What an optimal T2′ certificate looks like

Example 1: formamidine with its H4–N1–C–N3 dihedral at 150°, in 6-31G

Formamidine (CH₄N₂, SMILES NC=N, with its heavy atoms numbered from the left), turned about its N1–C bond so that the dihedral H4–N1–C–N3 is 150° (from 8°). Its nuclei are fixed at these points, in Å:
N1 0.331 −0.382 0.996
C 0.311 0.214 −0.228
N3 −0.655 0.325 −1.025
H4 1.184 −0.802 1.326
H5 −0.518 −0.624 1.474
H6 1.271 0.609 −0.544
H7 −1.532 −0.066 −0.683
We keep 18 electrons in 32 localized RHF/6-31G orbitals, and freeze 6 core electrons. Filled in Hartree–Fock: 1 = p(N1), 2 = σ(N1–C), 3 = σ(N1–H4), 4 = σ(N1–H5), 5 = σ(C–N3), 6 = π(C–N3), 7 = σ(C–H6), 8 = sp(N3), 9 = σ(N3–H7). Empty: 10 = σ*(N1–C), 11 = σ*(N1–H4), 12 = σ*(N1–H5), 13 = σ*(C–N3), 14 = π*(C–N3), 15 = σ*(C–H6), 16 = σ*(N3–H7). Outer (empty, and beyond the valence shells): 17–20 = s, px, py, pz on N1; 21–24 = s, px, py, pz on C; 25–28 = s, px, py, pz on N3; 29 = s on H4; 30 = s on H5; 31 = s on H6; 32 = s on H7.

H is the Hamiltonian in these orbitals, defined by its integrals rounded to doubles, and E₀ is its lowest singlet energy, in this finite basis and not the continuum. Energies are in millihartree, measured from the Hartree–Fock energy, rounded to −149.00448 hartree. Hartree–Fock means the solution that our iterations reach, which need not be the lowest. Bounds are proved, rounding errors included, and other numbers are only computed. The bounds are rounded outwards, and the windows between them come from the printed numbers. A solve can stop short of its optimum, usually by under 0.1 millihartree, so two solves of the same program can differ slightly.

A lower bound L comes from a semidefinite program that writes H − L as a sum of squares, plus terms that vanish at this electron number and spin. The P, Q and G conditions supply the squares O†O in which O is a sum of terms a_p a_q (P), of terms a†_p a†_q (Q), or of terms a†_p a_q and a constant (G). The T2′ condition supplies (C + u)†(C + u) + (C + v)(C + v)†, whose three-body parts cancel. Here C is a sum of cubic terms a†_p a_q a_r, and u and v are sums of single annihilators. We use the doublet part of T2′, in which C has spin ½ and is a sum of terms E_pq a_r, where E_pq = a†_p↑ a_q↑ + a†_p↓ a_q↓. The dual program minimizes the energy over one- and two-electron density matrices that give the vanishing terms a zero mean and no allowed square a negative one. No real state need have these relaxed density matrices. A square's mean is a quadratic form in its coefficients, so each condition says that this form's matrix has no negative eigenvalue. To write it, we normal-order the terms with respect to Hartree–Fock, and count distinct products of spin-orbital operators as orthonormal.

An upper bound comes from a trial state, for which we try two or more choices of orbitals and starting point, suggested by a rough solve with T2′, and keep the most promising. Apart from the bound, we compute the state's second-order perturbation correction, from a random sample of its terms if there are too many to sum. After the rough solve, each solve starts near the trial state's density matrices or from an earlier solution, so a relaxed value that hardly affects the lower bound can stay too close to the trial state's.

A selected-CI trial state of about 1 million determinants in localized orbitals gives E₀ ≤ −329.9, and second-order perturbation theory would lower its energy by 7.5. P, Q and G give E₀ ≥ −441.6, so the window between the bounds is 111.7 wide. Adding T2′ gives E₀ ≥ −340.0, a window of 10.1.

Where the energy is. The pair energy of two occupied orbitals is the mean of the terms of H that move an electron from each into the empty orbitals.
pair (a selection) | in the trial state | relaxed, with P, Q and G | relaxed, with T2′ too
1,2: p(N1), σ(N1–C) | −14.3 | −19.3 | −15.0
2,2: σ(N1–C), σ(N1–C) | −13.4 | −19.9 | −13.8
3,3: σ(N1–H4), σ(N1–H4) | −18.2 | −24.1 | −18.7
5,6: σ(C–N3), π(C–N3) | −21.4 | −26.3 | −21.9
6,6: π(C–N3), π(C–N3) | −24.2 | −28.2 | −24.5
7,7: σ(C–H6), σ(C–H6) | −18.7 | −25.3 | −19.2
9,9: σ(N3–H7), σ(N3–H7) | −19.2 | −25.0 | −19.6

Where the slack is. The certificate isn't unique, since a conserved quantity such as N̂ times an annihilator can be moved between C and u and v. We move all of those out of C, which makes its coefficients traceless. A block's weight is the sum of its squared coefficients, its rank counts its orthogonal squares that weigh over 1 millihartree, and its slack is the mean of its squares in the trial state. The slacks add up to the window, apart from rounding. A spin multiplet of squares counts once in the rank, and in full in the weight. With T2′, the ranks can depend on how many squares our solver starts with, and need not be what the optimum requires. With P, Q and G alone:
block | rank | weight | slack
singlet P | 267 | 18000 | 10.28
triplet P | 196 | 32000 | 10.60
singlet Q | 27 | 2400 | 7.47
triplet Q | 4 | 380 | 1.29
singlet G | 221 | 39000 | 62.39
triplet G | 128 | 18000 | 19.52
With T2′:
block | rank | weight | slack
singlet P | 111 | 8100 | 0.15
triplet P | 83 | 6100 | 0.02
singlet Q | 4 | 300 | 0.07
triplet Q | 0 | under 1 | 0.00
singlet G | 19 | 2800 | 1.34
triplet G | 12 | 200 | 0.00
T2′ | 35 | 47000 | 8.44

Dressed annihilators. The Hartree–Fock state is annihilated by a_s if s is empty and by a†_s if s is filled. So call a_s the leading term of s, in u if s is empty and in v if it is filled. Let Z be the Gram matrix of the T2′ squares' coefficients, shared equally between the two spins, and let W be its block on the leading terms. Column s of Z W⁻¹ defines a square τ_s with the coefficient 1 on the leading term of s and 0 on the other leading terms. With no repulsion, W could be f − μ on the empty orbitals and μ − f on the filled ones, for the Fock matrix f and a Fermi level μ. The table compares them, for the valence orbitals and one outer orbital of each type. It then gives, in thousandths, the trial state's mean of the leading term's square alone (n_s or 1 − n_s, for one spin), its mean of τ_s, and the mean of τ_s at the relaxed density matrices of P, Q and G, where a negative value is a violation. We start the solver with each W_ss near |f_ss − μ|. We stop it once the bound has settled, so a W_ss that hardly affects the bound can still be well off its optimal value.
orbital (a selection) | f_ss | W_ss | leading term alone | τ_s | τ_s, relaxed
1 p(N1) | −458 | 209 | 15.9 | 1.03 | −4.7
2 σ(N1–C) | −951 | 652 | 12.7 | 0.50 | −9.8
3 σ(N1–H4) | −849 | 593 | 12.7 | 0.39 | −7.2
4 σ(N1–H5) | −852 | 595 | 12.7 | 0.39 | −7.3
5 σ(C–N3) | −1031 | 717 | 11.4 | 0.43 | −7.8
6 π(C–N3) | −439 | 228 | 37.4 | 0.92 | −8.5
7 σ(C–H6) | −715 | 468 | 13.8 | 0.52 | −8.5
8 sp(N3) | −494 | 229 | 13.1 | 0.91 | −3.0
9 σ(N3–H7) | −782 | 531 | 14.3 | 0.46 | −6.9
10 σ*(N1–C) | 724 | 487 | 13.1 | 0.48 | −9.6
11 σ*(N1–H4) | 587 | 386 | 10.8 | 0.36 | −2.7
12 σ*(N1–H5) | 598 | 393 | 10.7 | 0.34 | −2.6
13 σ*(C–N3) | 909 | 662 | 11.1 | 0.35 | −7.1
14 π*(C–N3) | 276 | 104 | 39.7 | 1.17 | −20.0
15 σ*(C–H6) | 642 | 446 | 10.8 | 0.31 | −4.0
16 σ*(N3–H7) | 616 | 410 | 12.5 | 0.33 | −3.8
17 outer s(N1) | 1499 | 1283 | 1.2 | 0.09 | −0.5
18 outer px(N1) | 1307 | 1100 | 1.5 | 0.11 | −0.5
21 outer s(C) | 937 | 770 | 1.4 | 0.12 | −0.8
22 outer px(C) | 998 | 826 | 1.4 | 0.14 | −0.6
29 outer s(H4) | 871 | 691 | 0.9 | 0.08 | 0.0

Off the diagonal:
orbitals (a selection) | f_st | W_st
5,9 (occupied) | −191 | 167
2,4 (occupied) | −161 | 139
2,3 (occupied) | −157 | 136
3,4 (occupied) | −152 | 136
12,30 (empty) | 405 | 338
16,32 (empty) | 403 | 340
11,29 (empty) | 402 | 334
18,22 (empty) | −211 | −212

Double excitations. If the state has the amplitude t on the excitation i↑ j↓ → a↑ b↓, then to first order τ_a needs the term −t E_bj a_i and τ_i the term t E_jb a_a, in order to vanish on it. First-order perturbation theory with the diagonal of f gives t = −(ai|bj)/Δ, where Δ = f_aa + f_bb − f_ii − f_jj. The trial state's counterpart is ⟨a†_a↑ a†_b↓ a_j↓ a_i↑⟩.
i,j → a,b (a selection) | (ai|bj) | Δ | first-order t | trial state | coefficient in τ_a | in τ_i
1,1 → 14,14: p(N1), p(N1) → π*(C–N3), π*(C–N3) | 45 | 1468 | −0.031 | −0.035 | 0.039 | −0.045
1,1 → 19,19: p(N1), p(N1) → outer py(N1), outer py(N1) | 86 | 2862 | −0.030 | −0.032 | 0.034 | −0.015
1,6 → 14,14: p(N1), π(C–N3) → π*(C–N3), π*(C–N3) | −7 | 1449 | 0.005 | 0.020 | −0.023 | 0.022
2,1 → 10,14: σ(N1–C), p(N1) → σ*(N1–C), π*(C–N3) | −63 | 2409 | 0.026 | 0.029 | −0.028 | 0.030
2,1 → 10,19: σ(N1–C), p(N1) → σ*(N1–C), outer py(N1) | −61 | 3106 | 0.020 | 0.019 | −0.019 | 0.018
2,2 → 10,10: σ(N1–C), σ(N1–C) → σ*(N1–C), σ*(N1–C) | 166 | 3350 | −0.050 | −0.060 | 0.057 | −0.059
3,1 → 11,19: σ(N1–H4), p(N1) → σ*(N1–H4), outer py(N1) | −65 | 2867 | 0.023 | 0.022 | −0.021 | 0.020
3,3 → 11,11: σ(N1–H4), σ(N1–H4) → σ*(N1–H4), σ*(N1–H4) | 169 | 2872 | −0.059 | −0.076 | 0.065 | −0.066
3,3 → 29,29: σ(N1–H4), σ(N1–H4) → outer s(H4), outer s(H4) | 70 | 3440 | −0.020 | −0.021 | 0.019 | −0.017
4,1 → 12,19: σ(N1–H5), p(N1) → σ*(N1–H5), outer py(N1) | −66 | 2881 | 0.023 | 0.023 | −0.022 | 0.020
4,4 → 12,12: σ(N1–H5), σ(N1–H5) → σ*(N1–H5), σ*(N1–H5) | 170 | 2900 | −0.059 | −0.076 | 0.066 | −0.066
4,4 → 30,30: σ(N1–H5), σ(N1–H5) → outer s(H5), outer s(H5) | 70 | 3454 | −0.020 | −0.021 | 0.020 | −0.018
5,5 → 13,13: σ(C–N3), σ(C–N3) → σ*(C–N3), σ*(C–N3) | 163 | 3880 | −0.042 | −0.049 | 0.047 | −0.048
5,6 → 13,14: σ(C–N3), π(C–N3) → σ*(C–N3), π*(C–N3) | 117 | 2655 | −0.044 | −0.046 | 0.047 | −0.048
6,5 → 13,14: π(C–N3), σ(C–N3) → σ*(C–N3), π*(C–N3) | 26 | 2655 | −0.010 | −0.019 | 0.014 | −0.020
6,6 → 14,14: π(C–N3), π(C–N3) → π*(C–N3), π*(C–N3) | 143 | 1430 | −0.100 | −0.137 | 0.133 | −0.149
6,9 → 14,16: π(C–N3), σ(N3–H7) → π*(C–N3), σ*(N3–H7) | −53 | 2113 | 0.025 | 0.023 | −0.024 | 0.025
7,7 → 15,15: σ(C–H6), σ(C–H6) → σ*(C–H6), σ*(C–H6) | 159 | 2714 | −0.059 | −0.080 | 0.072 | −0.068
7,7 → 31,31: σ(C–H6), σ(C–H6) → outer s(H6), outer s(H6) | 71 | 3122 | −0.023 | −0.025 | 0.021 | −0.020
8,8 → 14,14: sp(N3), sp(N3) → π*(C–N3), π*(C–N3) | 34 | 1540 | −0.022 | −0.023 | 0.024 | −0.038
8,8 → 25,28: sp(N3), sp(N3) → outer s(N3), outer pz(N3) | −56 | 3623 | 0.015 | 0.020 | −0.021 | 0.004
8,8 → 28,28: sp(N3), sp(N3) → outer pz(N3), outer pz(N3) | 74 | 3100 | −0.024 | −0.030 | 0.031 | −0.017
9,9 → 16,16: σ(N3–H7), σ(N3–H7) → σ*(N3–H7), σ*(N3–H7) | 174 | 2796 | −0.062 | −0.082 | 0.072 | −0.074
9,9 → 32,32: σ(N3–H7), σ(N3–H7) → outer s(H7), outer s(H7) | 74 | 3404 | −0.022 | −0.023 | 0.023 | −0.019

Other terms. These are the largest coefficients of E_pq a_r in some of the τ_s. Before each we give the integral (sr|pq), to which its product with a†_s contributes.

τ_8, led by sp(N3):
p,q,r | (sr|pq) | coefficient
28,28,8: outer pz(N3), outer pz(N3), sp(N3) | 531 | −0.21
8,8,8: sp(N3), sp(N3), sp(N3) | 744 | −0.21
26,26,8: outer px(N3), outer px(N3), sp(N3) | 483 | −0.17
25,25,8: outer s(N3), outer s(N3), sp(N3) | 506 | −0.15
27,27,8: outer py(N3), outer py(N3), sp(N3) | 513 | −0.14
25,28,8: outer s(N3), outer pz(N3), sp(N3) | −97 | 0.12
28,25,8: outer pz(N3), outer s(N3), sp(N3) | −97 | 0.11
3,3,8: σ(N1–H4), σ(N1–H4), sp(N3) | 172 | 0.09

τ_10, led by σ*(N1–C):
p,q,r | (sr|pq) | coefficient
8,8,8: sp(N3), sp(N3), sp(N3) | −70 | −0.08
2,2,10: σ(N1–C), σ(N1–C), σ*(N1–C) | 699 | 0.07
1,1,2: p(N1), p(N1), σ(N1–C) | 118 | 0.06
4,4,2: σ(N1–H5), σ(N1–H5), σ(N1–C) | 117 | 0.06
3,3,2: σ(N1–H4), σ(N1–H4), σ(N1–C) | 117 | 0.06
10,2,2: σ*(N1–C), σ(N1–C), σ(N1–C) | 166 | 0.06
12,12,2: σ*(N1–H5), σ*(N1–H5), σ(N1–C) | 112 | 0.05
11,11,2: σ*(N1–H4), σ*(N1–H4), σ(N1–C) | 111 | 0.05

τ_14, led by π*(C–N3):
p,q,r | (sr|pq) | coefficient
8,8,6: sp(N3), sp(N3), π(C–N3) | −150 | −0.23
9,9,6: σ(N3–H7), σ(N3–H7), π(C–N3) | −130 | −0.19
16,16,6: σ*(N3–H7), σ*(N3–H7), π(C–N3) | −122 | −0.18
28,28,6: outer pz(N3), outer pz(N3), π(C–N3) | −105 | −0.17
27,27,6: outer py(N3), outer py(N3), π(C–N3) | −115 | −0.16
25,25,6: outer s(N3), outer s(N3), π(C–N3) | −94 | −0.16
1,1,1: p(N1), p(N1), p(N1) | −94 | −0.16
26,26,6: outer px(N3), outer px(N3), π(C–N3) | −87 | −0.16

How the squares rebuild H. The term a†_s↑ a†_p↓ a_q↓ a_r↑ has the coefficient (sr|pq) in H. The T2′ squares supply it through products of a cubic term with a single operator from u or v, which can carry any of the four indices, and through products of two cubic terms. Up to rounding, the parts in each row add up to the integral.
integral (a selection) | value | single s | single r | single p | single q | two cubic terms | P | Q and G
(1,2|1,2) | 55 | 6 | 4 | 6 | 4 | 2 | 0 | 32
(3,29|11,29) | −70 | −18 | −18 | 1 | −23 | 2 | −15 | 0
(4,12|4,12) | 170 | 38 | 31 | 38 | 31 | −6 | 13 | 23
(5,6|5,6) | 67 | 20 | 6 | 20 | 6 | 6 | 0 | 8
(9,16|9,16) | 174 | 37 | 34 | 37 | 34 | −4 | 13 | 23
(9,32|16,32) | −72 | −16 | −18 | 1 | −24 | 3 | −18 | 0
(11,29|11,29) | 93 | −4 | −5 | −4 | −5 | −6 | 116 | 2
(12,30|12,30) | 92 | −4 | −8 | −4 | −8 | −6 | 121 | 2

Example 2: formamidine with its C–N3 bond stretched to 1.45 Å, in 6-31G

The definitions and methods carry over from above, with every symbol now referring to this example.

Formamidine (CH₄N₂, SMILES NC=N, with its heavy atoms numbered from the left), with its C–N3 bond stretched from 1.26 to 1.45 Å. Its nuclei are fixed at these points, in Å:
N1 0.029 0.148 −1.16
C −0.003 −0.45 0.063
N3 −0.004 0.177 1.37
H4 −0.059 1.149 −1.222
H5 −0.099 −0.38 −2.004
H6 0.002 −1.535 0.026
H7 −0.003 1.195 1.35
We keep 18 electrons in 32 localized RHF/6-31G orbitals, and freeze 6 core electrons. Filled in Hartree–Fock: 1 = p(N1), 2 = σ(N1–C), 3 = σ(N1–H4), 4 = σ(N1–H5), 5 = σ(C–N3), 6 = π(C–N3), 7 = σ(C–H6), 8 = sp(N3), 9 = σ(N3–H7). Empty: 10 = σ*(N1–C), 11 = σ*(N1–H4), 12 = σ*(N1–H5), 13 = σ*(C–N3), 14 = π*(C–N3), 15 = σ*(C–H6), 16 = σ*(N3–H7). Outer (empty, and beyond the valence shells): 17–20 = s, px, py, pz on N1; 21–24 = s, px, py, pz on C; 25–28 = s, px, py, pz on N3; 29 = s on H4; 30 = s on H5; 31 = s on H6; 32 = s on H7.

Energies are in millihartree, measured from the Hartree–Fock energy, rounded to −148.97434 hartree.

A selected-CI trial state of about 500,000 determinants in localized orbitals gives E₀ ≤ −347.7, and second-order perturbation theory would lower its energy by 8.4. P, Q and G give E₀ ≥ −464.1, so the window between the bounds is 116.4 wide. Adding T2′ gives E₀ ≥ −359.8, a window of 12.1.

Where the energy is.
pair (a selection) | in the trial state | relaxed, with P, Q and G | relaxed, with T2′ too
3,3: σ(N1–H4), σ(N1–H4) | −18.2 | −24.3 | −18.7
4,4: σ(N1–H5), σ(N1–H5) | −18.1 | −24.2 | −18.6
5,5: σ(C–N3), σ(C–N3) | −15.6 | −21.9 | −16.2
5,6: σ(C–N3), π(C–N3) | −27.5 | −32.5 | −28.2
6,6: π(C–N3), π(C–N3) | −26.5 | −30.2 | −26.8
7,7: σ(C–H6), σ(C–H6) | −18.7 | −25.6 | −19.3
9,9: σ(N3–H7), σ(N3–H7) | −18.9 | −25.1 | −19.4

Where the slack is. With P, Q and G alone:
block | rank | weight | slack
singlet P | 264 | 17000 | 10.78
triplet P | 194 | 31000 | 9.72
singlet Q | 27 | 2300 | 8.16
triplet Q | 5 | 510 | 1.83
singlet G | 217 | 38000 | 65.71
triplet G | 124 | 17000 | 20.19
With T2′:
block | rank | weight | slack
singlet P | 111 | 8100 | 0.18
triplet P | 80 | 5800 | 0.02
singlet Q | 4 | 330 | 0.10
triplet Q | 0 | under 1 | 0.00
singlet G | 20 | 3000 | 1.62
triplet G | 9 | 130 | 0.00
T2′ | 35 | 47000 | 10.11

Dressed annihilators.
orbital (a selection) | f_ss | W_ss | leading term alone | τ_s | τ_s, relaxed
1 p(N1) | −482 | 213 | 17.6 | 1.33 | −10.3
2 σ(N1–C) | −969 | 646 | 13.0 | 0.61 | −10.4
3 σ(N1–H4) | −863 | 583 | 12.8 | 0.47 | −7.6
4 σ(N1–H5) | −873 | 592 | 12.5 | 0.47 | −7.7
5 σ(C–N3) | −832 | 530 | 19.2 | 0.74 | −10.6
6 π(C–N3) | −378 | 156 | 53.1 | 1.61 | −8.8
7 σ(C–H6) | −740 | 468 | 13.9 | 0.63 | −9.3
8 sp(N3) | −523 | 228 | 13.0 | 1.25 | −4.3
9 σ(N3–H7) | −787 | 514 | 14.3 | 0.57 | −6.8
10 σ*(N1–C) | 695 | 480 | 13.1 | 0.61 | −9.3
11 σ*(N1–H4) | 578 | 391 | 10.7 | 0.43 | −2.3
12 σ*(N1–H5) | 575 | 393 | 10.6 | 0.46 | −2.6
13 σ*(C–N3) | 620 | 406 | 19.1 | 0.65 | −9.9
14 π*(C–N3) | 213 | 75 | 56.6 | 1.88 | −27.8
15 σ*(C–H6) | 614 | 438 | 10.7 | 0.38 | −3.6
16 σ*(N3–H7) | 625 | 426 | 12.6 | 0.39 | −4.2
17 outer s(N1) | 1482 | 1280 | 1.2 | 0.11 | −0.5
18 outer px(N1) | 949 | 765 | 7.0 | 0.23 | −0.9
21 outer s(C) | 967 | 813 | 1.3 | 0.15 | −0.8
22 outer px(C) | 791 | 622 | 2.5 | 0.18 | −1.0
29 outer s(H4) | 869 | 707 | 0.9 | 0.12 | 0.0

Off the diagonal:
orbitals (a selection) | f_st | W_st
8,9 (occupied) | −182 | 158
5,9 (occupied) | −170 | 143
5,8 (occupied) | −169 | 141
2,3 (occupied) | −162 | 140
16,32 (empty) | 405 | 341
12,30 (empty) | 401 | 332
11,29 (empty) | 400 | 334
15,31 (empty) | 397 | 329

Double excitations.
i,j → a,b (a selection) | (ai|bj) | Δ | first-order t | trial state | coefficient in τ_a | in τ_i
1,1 → 14,14: p(N1), p(N1) → π*(C–N3), π*(C–N3) | 62 | 1390 | −0.045 | −0.047 | 0.050 | −0.065
1,1 → 14,18: p(N1), p(N1) → π*(C–N3), outer px(N1) | 47 | 2126 | −0.022 | −0.023 | 0.023 | −0.018
1,1 → 18,18: p(N1), p(N1) → outer px(N1), outer px(N1) | 110 | 2862 | −0.038 | −0.041 | 0.044 | −0.017
1,6 → 14,14: p(N1), π(C–N3) → π*(C–N3), π*(C–N3) | −2 | 1286 | 0.002 | 0.022 | −0.023 | 0.021
2,1 → 10,14: σ(N1–C), p(N1) → σ*(N1–C), π*(C–N3) | −75 | 2359 | 0.032 | 0.034 | −0.034 | 0.037
2,1 → 10,18: σ(N1–C), p(N1) → σ*(N1–C), outer px(N1) | −68 | 3095 | 0.022 | 0.021 | −0.021 | 0.020
2,2 → 10,10: σ(N1–C), σ(N1–C) → σ*(N1–C), σ*(N1–C) | 165 | 3328 | −0.050 | −0.060 | 0.057 | −0.059
3,3 → 11,11: σ(N1–H4), σ(N1–H4) → σ*(N1–H4), σ*(N1–H4) | 170 | 2882 | −0.059 | −0.076 | 0.066 | −0.067
4,1 → 12,18: σ(N1–H5), p(N1) → σ*(N1–H5), outer px(N1) | −76 | 2879 | 0.026 | 0.026 | −0.025 | 0.023
4,4 → 12,12: σ(N1–H5), σ(N1–H5) → σ*(N1–H5), σ*(N1–H5) | 169 | 2896 | −0.058 | −0.075 | 0.064 | −0.066
4,4 → 30,30: σ(N1–H5), σ(N1–H5) → outer s(H5), outer s(H5) | 69 | 3454 | −0.020 | −0.020 | 0.020 | −0.017
5,5 → 13,13: σ(C–N3), σ(C–N3) → σ*(C–N3), σ*(C–N3) | 172 | 2904 | −0.059 | −0.072 | 0.070 | −0.073
5,6 → 13,14: σ(C–N3), π(C–N3) → σ*(C–N3), π*(C–N3) | 118 | 2043 | −0.058 | −0.062 | 0.064 | −0.067
6,5 → 13,14: π(C–N3), σ(C–N3) → σ*(C–N3), π*(C–N3) | 23 | 2043 | −0.011 | −0.026 | 0.018 | −0.028
6,6 → 14,14: π(C–N3), π(C–N3) → π*(C–N3), π*(C–N3) | 133 | 1182 | −0.113 | −0.161 | 0.146 | −0.174
6,6 → 26,26: π(C–N3), π(C–N3) → outer px(N3), outer px(N3) | 78 | 2836 | −0.028 | −0.022 | 0.032 | −0.016
6,9 → 14,16: π(C–N3), σ(N3–H7) → π*(C–N3), σ*(N3–H7) | −51 | 2003 | 0.025 | 0.023 | −0.024 | 0.027
7,7 → 15,15: σ(C–H6), σ(C–H6) → σ*(C–H6), σ*(C–H6) | 159 | 2708 | −0.059 | −0.080 | 0.072 | −0.066
7,7 → 31,31: σ(C–H6), σ(C–H6) → outer s(H6), outer s(H6) | 70 | 3150 | −0.022 | −0.024 | 0.020 | −0.019
8,8 → 13,13: sp(N3), sp(N3) → σ*(C–N3), σ*(C–N3) | 41 | 2286 | −0.018 | −0.020 | 0.024 | −0.033
8,8 → 14,14: sp(N3), sp(N3) → π*(C–N3), π*(C–N3) | 30 | 1472 | −0.020 | −0.020 | 0.022 | −0.038
8,8 → 28,28: sp(N3), sp(N3) → outer pz(N3), outer pz(N3) | 66 | 3178 | −0.021 | −0.028 | 0.029 | −0.016
9,9 → 16,16: σ(N3–H7), σ(N3–H7) → σ*(N3–H7), σ*(N3–H7) | 172 | 2824 | −0.061 | −0.081 | 0.070 | −0.075
9,9 → 32,32: σ(N3–H7), σ(N3–H7) → outer s(H7), outer s(H7) | 75 | 3416 | −0.022 | −0.023 | 0.024 | −0.020

Other terms.

τ_10, led by σ*(N1–C):
p,q,r | (sr|pq) | coefficient
8,8,8: sp(N3), sp(N3), sp(N3) | −61 | −0.07
2,2,10: σ(N1–C), σ(N1–C), σ*(N1–C) | 697 | 0.07
1,1,2: p(N1), p(N1), σ(N1–C) | 112 | 0.06
3,3,2: σ(N1–H4), σ(N1–H4), σ(N1–C) | 118 | 0.06
10,2,2: σ*(N1–C), σ(N1–C), σ(N1–C) | 165 | 0.06
4,4,2: σ(N1–H5), σ(N1–H5), σ(N1–C) | 119 | 0.06
11,11,2: σ*(N1–H4), σ*(N1–H4), σ(N1–C) | 111 | 0.05
12,12,2: σ*(N1–H5), σ*(N1–H5), σ(N1–C) | 112 | 0.05

τ_13, led by σ*(C–N3):
p,q,r | (sr|pq) | coefficient
8,8,5: sp(N3), sp(N3), σ(C–N3) | −138 | −0.08
5,5,13: σ(C–N3), σ(C–N3), σ*(C–N3) | 675 | 0.07
13,5,5: σ*(C–N3), σ(C–N3), σ(C–N3) | 172 | 0.07
9,9,8: σ(N3–H7), σ(N3–H7), sp(N3) | 30 | 0.07
9,9,5: σ(N3–H7), σ(N3–H7), σ(C–N3) | −120 | −0.06
14,6,5: π*(C–N3), π(C–N3), σ(C–N3) | 118 | 0.06
16,16,5: σ*(N3–H7), σ*(N3–H7), σ(C–N3) | −118 | −0.06
8,8,8: sp(N3), sp(N3), sp(N3) | 13 | 0.06

How the squares rebuild H.
integral (a selection) | value | single s | single r | single p | single q | two cubic terms | P | Q and G
(1,2|1,2) | 56 | 6 | 4 | 6 | 4 | 3 | 0 | 33
(1,3|1,11) | 26 | 5 | 1 | 4 | 14 | 0 | 0 | 1
(1,4|17,18) | 39 | 4 | 20 | 12 | 0 | 2 | 0 | 0
(1,6|5,13) | 31 | 1 | 2 | 8 | 8 | 5 | 0 | 8
(5,6|13,14) | 38 | 10 | 5 | 11 | 5 | 7 | 0 | 0
(5,13|5,13) | 172 | 36 | 31 | 36 | 31 | 5 | 1 | 32
(6,8|6,8) | 52 | 3 | 15 | 3 | 15 | 0 | 0 | 14
(7,31|15,31) | −70 | −15 | −18 | 2 | −20 | 1 | −19 | 0
(9,16|9,16) | 172 | 35 | 35 | 35 | 35 | −4 | 14 | 24
(9,32|16,32) | −72 | −15 | −19 | 1 | −24 | 3 | −18 | −1
(11,29|11,29) | 92 | −4 | −10 | −4 | −10 | −6 | 125 | 2
(12,30|12,30) | 93 | −4 | −6 | −4 | −6 | −5 | 117 | 2